Young-diagram inequalities for an SU(3) strip with three sites, one triangle and one pentagon per cell

For each n ∈ ℤ, the sites aₙ, bₙ and cₙ have three states (colours), P swaps two sites, and

H = Σₙ [4 [P(aₙ, bₙ) + P(aₙ, aₙ₊₁) + P(aₙ, bₙ₊₁)] + 3 [P(bₙ, cₙ) + P(cₙ, aₙ₊₂)]].

Bound the ground-state energy per cell, e, in exact rationals.

Bounds and percentage ranges are rounded outwards (lower ends down, upper ends up). The gap and percentages come from the printed bounds.

Averaged over n, let x = ⟨P(aₙ, bₙ)⟩, y = ⟨P(aₙ, aₙ₊₁)⟩, z = ⟨P(aₙ, bₙ₊₁)⟩, u = ⟨P(bₙ, cₙ)⟩ and v = ⟨P(cₙ, aₙ₊₂)⟩, so that e = 4x + 4y + 4z + 3u + 3v. A block here is two groups of sites, with one coupling inside each and one between them. The sum P(A) of all swaps in a group equals Σ(column − row) over the boxes of its Young diagram, which has at most three rows and is written by row lengths. The swaps across are P(A; B) = P(A ∪ B) − P(A) − P(B), and α⊗β → γ gives the diagrams of A, B and A ∪ B. A block's lowest level is a linear inequality on the means, and a linear program combines these.

Single bonds give x ≥ −1, y ≥ −1, z ≥ −1, u ≥ −1 and v ≥ −1, so e ≥ −4 − 4 − 4 − 3 − 3 = −18. Such blocks of three gain nothing in x, y, z, u and v alone.

Blocks of four sites:
- P(c₁, a₂, b₃; a₃) is least for [21]⊗[1] → [211], at −2 − 0 = −2, so x + y + v ≥ −2 (the last optimum had −3).
- P(a₁, a₂, c₂; b₂) is least for [21]⊗[1] → [211], at −2 − 0 = −2, so x + z + u ≥ −2 (was −3).
- P(c₁, a₂, b₄; a₃) is least for [21]⊗[1] → [211], at −2 − 0 = −2, so y + z + v ≥ −2 (was −3).
- P(c₁, a₂, a₄; a₃) is least for [21]⊗[1] → [211], at −2 − 0 = −2, so 2y + v ≥ −2 (was −3).
Then e = (x + y + v) + 3(x + z + u) + (y + z + v) + (2y + v) ≥ −2 − 6 − 2 − 2 = −12. An optimal point is x = −2/3, y = −2/3, z = −2/3, u = −2/3, v = −2/3.

Blocks of five sites:
- P(c₁, a₂, b₃, b₄; a₃) is least for [22]⊗[1] → [221], at −2 − 0 = −2, tied with [31]⊗[1] → [311], so x + y + z + v ≥ −2 (was −8/3).
- P(c₁, a₂, b₃, a₄; a₃) is least for [22]⊗[1] → [221], at −2 − 0 = −2, tied with [31]⊗[1] → [311], so x + 2y + v ≥ −2 (was −8/3).
- P(c₁, a₂, a₄, b₄; a₃) is least for [22]⊗[1] → [221], at −2 − 0 = −2, tied with [31]⊗[1] → [311], so 2y + z + v ≥ −2 (was −8/3).
Then e = 2(x + y + z + v) + (1/2)(x + 2y + v) + (3/2)(x + z + u) + (1/2)(2y + z + v) + (3/2)u ≥ −4 − 1 − 3 − 1 − 3/2 = −21/2 = −10.5. An optimal point is x = −1/2, y = −1/2, z = −1/2, u = −1, v = −1/2.

Blocks of six sites:
- P(c₁, a₂, b₃, a₄, b₄; a₃) is least for [32]⊗[1] → [321], at 0 − 2 = −2, tied with [41]⊗[1] → [411], so x + 2y + z + v ≥ −2 (was −5/2).
Then e = 2(x + y + z + v) + (x + 2y + z + v) + (x + z + u) + 2u ≥ −4 − 2 − 2 − 2 = −10. An optimal point is x = −1, y = 0, z = 0, u = −1, v = −1.

All two-group blocks of up to six among nine consecutive sites (ordered a₁, b₁, c₁, a₂, …), with 24 unknowns, stay at −10.

From above, take products of antisymmetrized blocks. A swap is −1 inside one, and between blocks its mean is the chance of equal colours. Periods of 1, 2, 3 and 4 cells were searched.
- Single sites, repeated every two cells: give colour 1 to a₁, c₂, colour 2 to b₁, b₂ and colour 3 to c₁, a₂. Then x = 0, y = 0, z = 0, u = 0 and v = 0, so e ≤ 0.
- Pairs, repeated every two cells: antisymmetrize a₁b₁ in colours {1, 2} and b₂c₂ in colours {1, 2}; give colour 3 to c₁, a₂. Then x = (−1 + 0)/2 = −1/2, y = 0, z = (1/2 + 0)/2 = 1/4, u = (0 − 1)/2 = −1/2 and v = 0, so e ≤ −5/2 = −2.5.
- Up to three sites, repeated every two cells: antisymmetrize a₁a₂b₂ in a singlet and b₁c₁ in colours {1, 2}; give colour 1 to c₂. Then x = (1/3 − 1)/2 = −1/3, y = (−1 + 1/3)/2 = −1/3, z = (−1 + 1/3)/2 = −1/3, u = (−1 + 1/3)/2 = −1/3 and v = 1/3, so e ≤ −4.

Numerically, weighted clusters of 9 sites certify e ≥ −8.697 (1 s for the best cluster tried), and a matrix-product state of bond dimension 32 certifies e ≤ −6.887 (4 s). The gap between the rational bounds −10 and −4 is 6.00, about 47% of the best upper bound's depth below the infinite-temperature energy of 6. By the numerical bounds, the rational lower bound's own error is 21 to 52% of that gap.

The matrix-product state has x = −0.624, y = −0.257, z = −0.227, u = −0.624 and v = −0.194 (uncertified).

With coupling J on the u and v bonds, e = 4x + 4y + 4z + Ju + Jv. Other blocks then matter too:
- 2P(a₁, a₂; b₂) − P(a₁, a₂) is least for [11]⊗[1] → [111], at 2(−3 + 1) − (−1) = −3, tied with [2]⊗[1] → [21], so 2x − y + 2z ≥ −3.
- P(a₁, b₂, a₃, b₃; a₂) is least for [22]⊗[1] → [221], at −2 − 0 = −2, tied with [31]⊗[1] → [311], so x + 2y + z ≥ −2.

J | optimal x, y, z, u, v | e ≥
0 to 2 | −1, −1/5, −3/5, −2/5, 0 | −36/5 − (2/5)J
2 to 16 | −1, 0, 0, −1, −1 | −4 − 2J